The second S level of four bosons on a centre of charge 17, from its neighbours in Z

Four identical spinless bosons of unit mass and charge −1 move around a fixed charge Z = 17. In the continuum and in atomic units, H = Σᵢ(pᵢ²/2 − 17/rᵢ) + Σᵢ<ⱼ 1/rᵢⱼ. The sector S has L = 0 and even parity, with multiplets at E₁ ≤ E₂ ≤ …. Separate calculations give lower bounds on Y = E₁ + E₂ for two other values of the attracting charge Z, and for each two orthonormal trial states whose sums have kinetic energy at most T, ⟨Σ1/rᵢ⟩ at least A and repulsion at most B:
Z | Y ≥ | T | A | B
10 | −303.3465 | 303.3451 | 66.1806 | 55.1168
18 | −1064.7886 | 1064.7861 | 124.1798 | 105.6651
For Z = 17 it's also known that −516.5486 ≤ E₁ ≤ −516.5229.
What do these prove about E₂ at Z = 17, with no new integrals?

Bounds are rounded outwards (lower ones down, upper ones up), with square roots rounded up and Y/Z² down. Gaps come from the printed bounds.

E₂ isn't a minimum over states, but by Ky Fan's principle Y is a minimum over orthonormal pairs (in one component of each multiplet), so each row gives an upper bound T − 17A + B. Shrinking all lengths by s makes that s²T − s(17A − B), whose least value is −(17A − B)²/(4T).
From Z = 10: 17A − B = 1069.9534, so Y ≤ −766.6083 as it stands, and Y ≤ −943.4801 at s ≈ 1.7636.
From Z = 18: 17A − B = 2005.3915, so Y ≤ −940.6054 as it stands, and Y ≤ −944.2260 at s ≈ 0.9417.

Without repulsion the sector begins with 1s⁴ at −578; 1s³2s at −469.625, so Y ≥ −(29/8)Z² ≥ −1047.625. Gaps below are measured from −944.2260, relative to the 103.3990 between these two.

1. In lengths 1/Z, H/Z² has a unit attracting charge and a positive repulsion of strength 1/Z. So Y/Z² can only rise as Z falls, and Y ≥ (17/18)² × (−1064.7886) ≥ −949.7652, a gap of 5.4%.
2. A minimum of linear functions of Z is concave, and lies above its chords. As 17 = (1/8)·10 + (7/8)·18, Y ≥ (1/8)(−303.3465) + (7/8)(−1064.7886) ≥ −969.6084, a gap of 25%. Even −(29/8)Z² alone would lose (29/8) × 7 × 1 = 25.4 to this chord, against the 25.4 lost here.
3. Likewise Y/Z² is concave in 1/Z. As 1/17 = (5/68)/10 + (63/68)/18, Y ≥ 289[(5/68)(−3.0334650) + (63/68)(−3.2863846)] ≥ −944.3907, a gap of 0.16%.
4. By the dilation above, √(−Y) is a maximum of the linear functions (ZA − B)/(2√T), so it's convex in Z. Then √(−Y) ≤ (1/8) × 17.416846 + (7/8) × 32.631099, and Y ≥ −944.2910, a gap of 0.063%.
5. Its slope never exceeds the limit √(29/8), so Z = 10 alone gives √(−Y) ≤ 17.416846 + 7 × 1.903944, and Y ≥ −945.2215, a gap of 0.96%.

Thus −944.2910 ≤ Y ≤ −944.2260, by step 4. Subtracting the opposite bounds on E₁ gives −427.7681 ≤ E₂ ≤ −427.6774, and E₂ − E₁ ≥ 88.7548. Uncertified, an interpolation of separate variational energies at Z = 4, 6, 10 and 18 gives Y ≈ −944.2313, and step 4 with those energies as inputs gives −944.2886. So of the gap of 0.0650, about 0.0053 is in the borrowed trial states, 0.0573 in the chord and 0.0024 in the given lower bounds.